Exactly solvable pieces for the spin-1/2 Heisenberg model on a six-coordinated trigonal net, J = (1, 1/4, 1/2)

Spins 1/2 sit on an infinite six-coordinated trigonal net. Its 3D cell has three sites (A1 to A3), and A2(0,−1,0) is A2 shifted by (0,−1,0) cells. Each cell's nine bonds form three symmetry classes:
class 1, J₁ = 1: A1–A2(0,−1,0), A1–A3(0,0,1), A2–A3(−1,0,0) (making chains)
class 2, J₂ = 1/4: A1–A2, A1–A3, A2–A3 (making triangles)
class 3, J₃ = 1/2: A1–A2(1,−1,1), A1–A3(−1,−1,1), A2–A3(−1,1,1) (making chains)
H = Σ J Sᵢ·Sⱼ counts each bond once, with ħ = 1. Bound the ground-state energy per site, e.

Decimal bounds are rounded outwards (lower ones down, upper ones up). Gaps and percentages come from the printed numbers.

Let cₖ be the mean of ⟨S·S⟩ over class k. The classes have 1, 1 and 1 bonds per site, so e = c₁ + (1/4)c₂ + (1/2)c₃. An operator inequality on a small piece, averaged over its symmetry copies, constrains c₁, c₂ and c₃ in any state. Minimizing e under such constraints gives a lower bound. A piece's sites are numbered as listed, and a sum of spins shares its letter with its quantum number.

Single bonds allow −3/4 ≤ c₁, c₂, c₃ ≤ 1/4, so e ≥ −21/16, with the optimum c = (−3/4, −3/4, −3/4).

Stars.
(a) On the three-arm star {A1, A2(0,−1,0), A3(0,0,1), A2(1,−1,1)}, K = S₂+S₃+S₄ and T = S₁+K give S₁·K = (1/2)T(T+1) − (1/2)K(K+1) − 3/8, with minimum −5/4 at (K, T) = (3/2, 1) (next −3/4 at (1/2, 0), then 1/4 at (1/2, 1)). Its bonds 1–2, 1–3 (class 1) and 1–4 (class 3) give 2c₁ + c₃ ≥ −5/4, which the last optimum's −9/4 violates.
(b) On the four-arm star {A1, A2, A3, A2(0,−1,0), A3(0,0,1)}, K = S₂+S₃+S₄+S₅ and T = S₁+K give S₁·K = (1/2)T(T+1) − (1/2)K(K+1) − 3/8, with minimum −3/2 at (K, T) = (2, 3/2) (next −1 at (1, 1/2), then 0 at (0, 1/2)). Its bonds 1–4, 1–5 (class 1) and 1–2, 1–3 (class 2) give 2c₁ + 2c₂ ≥ −3/2, which the last optimum's −3 violates.
(c) The four-arm star {A1, A2(0,−1,0), A3(0,0,1), A2(1,−1,1), A3(−1,−1,1)} has the levels of (b). Its bonds 1–2, 1–3 (class 1) and 1–4, 1–5 (class 3) give 2c₁ + 2c₃ ≥ −3/2, which the last optimum's −3 violates.
By (a), (b) and (c), e = (1/4)(2c₁ + c₃) + (1/8)(2c₁ + 2c₂) + (1/8)(2c₁ + 2c₃) ≥ −5/16 − 3/16 − 3/16 = −11/16, now at c = (−1/2, −1/4, −1/4).

Simplices.
(d) On the triangle {A1, A2, A3}, T = S₁+S₂+S₃ gives S₁·S₂ + S₁·S₃ + S₂·S₃ = (1/2)T(T+1) − 9/8, with minimum −3/4 at T = 1/2 (next 3/4 at 3/2). Its three bonds of class 2 give 3c₂ ≥ −3/4, which the last optimum's −3/4 just meets.
They gain nothing, as c = (−1/2, −1/4, −1/4) still satisfies the one inequality kept for these pieces.

Pieces with weighted inner bonds.
(e) On the 5-site piece {A1, A2(0,−1,0), A3(0,0,1), A2, A3}, K = S₄+S₅, L = S₂+S₃+K and T = S₁+L give 2S₁·L + S₄·S₅ = T(T+1) − L(L+1) + (1/2)K(K+1) − 3/2, with minimum −11/4 at (K, L, T) = (0, 1, 1/2) and (1, 2, 3/2) (next −7/4 at (1, 1, 1/2)). Its bonds 1–2, 1–3 (class 1) and 1–4, 1–5, 4–5 (class 2), counted with their weights, give 4c₁ + 5c₂ ≥ −11/4, which the last optimum's −13/4 violates.
By (a), (c) and (e), e = (3/10)(2c₁ + c₃) + (1/10)(2c₁ + 2c₃) + (1/20)(4c₁ + 5c₂) ≥ −3/8 − 3/20 − 11/80 = −53/80, now at c = (−1/2, −3/20, −1/4).

Trial states give upper bounds.
Point the spins in a plane, with A1 at 0°, A2 at 0°, A3 at 90°, and turn them by 240°, 180° and 120° per cell along the three axes. Then c₁ = (1/6)cos 150° + (1/12)cos 180°, c₂ = (1/12)cos 0° + (1/6)cos 90° and c₃ = (1/6)cos 150° + (1/12)cos 180°, so e ≤ −0.3206.
Put the whole cell up, reversing with each step along the first, second or third axis. Then 3 of 3, 0 of 3 and 3 of 3 bonds are antiparallel, so c = (−1/4, 1/4, −1/4) and e ≤ −5/16 = −0.3125.
On each antiparallel bond of class 1, with i up and j down, now apply exp(−2iθ SˣᵢSʸⱼ), and write s = sin θ, u = cos θ. These gates commute, and a partner of spin S shortens a site's mean spin by u^(2S). Summing 2S over a site's partners gives m = 2. With g = uᵐ⁻¹, a gated bond's ⟨S·S⟩ is multiplied by gᵢgⱼ + s(gᵢ + gⱼ), and any other's by u^(2S) for each partner that its ends don't share:
  c₁ = −(1/4)u² − (1/2)su
  c₂ = (1/4)u⁴
  c₃ = −(1/4)u⁴
At s = 0.46, c ≈ (−0.4013, 0.1554, −0.1554) and e ≤ −0.4401.
Or isolate the bonds {A1, A3(0,0,1)}, {A2, A3(−1,0,0)} and {A1(0,0,1), A2(0,−1,1)}, repeated by (1,0,0), (0,1,0) and (0,0,2). Rotation-averaged ground states make all other bonds vanish. So e ≤ (−3 × 3/4)/6 = −3/8 = −0.375.

Each row keeps the pieces above it, except in the last column. Gaps run from the exact fractions above to the −0.4401 of the gated state, relative to its magnitude.
pieces added | inequalities kept for these pieces (the strongest for each left side) | e ≥ | gap | e ≥ from these and single bonds
single bonds | 6 | −1.3125 | 198% | −1.3125
stars | 16 | −0.6875 | 56% | −0.6875
simplices | 1 | −0.6875 | 56% | −1.1875
pieces with weighted inner bonds | 13 | −0.6625 | 51% | −0.9375
The last column also rests on:
  4c₁ + 5c₂ + 4c₃ ≥ −15/4, from weights 2 (1–2, 1–3, 1–4, 1–5, 1–6, 1–7) and 1 (6–7) on the 7-site piece {A1, A2(0,−1,0), A3(0,0,1), A2(1,−1,1), A3(−1,−1,1), A2, A3}
  for simplices, e = c₁ + (1/2)c₃ + (1/12)(3c₂) ≥ −3/4 − 3/8 − 1/16 = −19/16
  for pieces with weighted inner bonds, e = (1/2)c₁ + (3/8)(−c₂) + (1/8)(4c₁ + 5c₂ + 4c₃) ≥ −3/8 − 3/32 − 15/32 = −15/16
Of the inequalities kept in all rows together, 24 aren't printed above, as no bound in the table needs them.

So −0.6625 ≤ e ≤ −0.4401. The gated state leaves slack 0.2920 in (a), 0.3866 in (c) and 1.9218 in (e). Multiplied by 3/10, 1/10 and 1/20, that is 39.4%, 17.4% and 43.2% of the gap of 0.2224. With e ≤ −0.4401, single bonds and the lettered inequalities force c₁ ≤ −0.005; c₂ ≥ −0.250.

Varying J₂ alone also uses:
  4c₁ + 5c₂ + 4c₃ ≥ −15/4, as above
The bound is then a broken line:
J₂ | optimal c | e ≥
0 to 5/4 | (−1/2, −3/20, −1/4) | −5/8 − (3/20)J₂
5/4 to 2 | (−3/8, −1/4, −1/4) | −1/2 − (1/4)J₂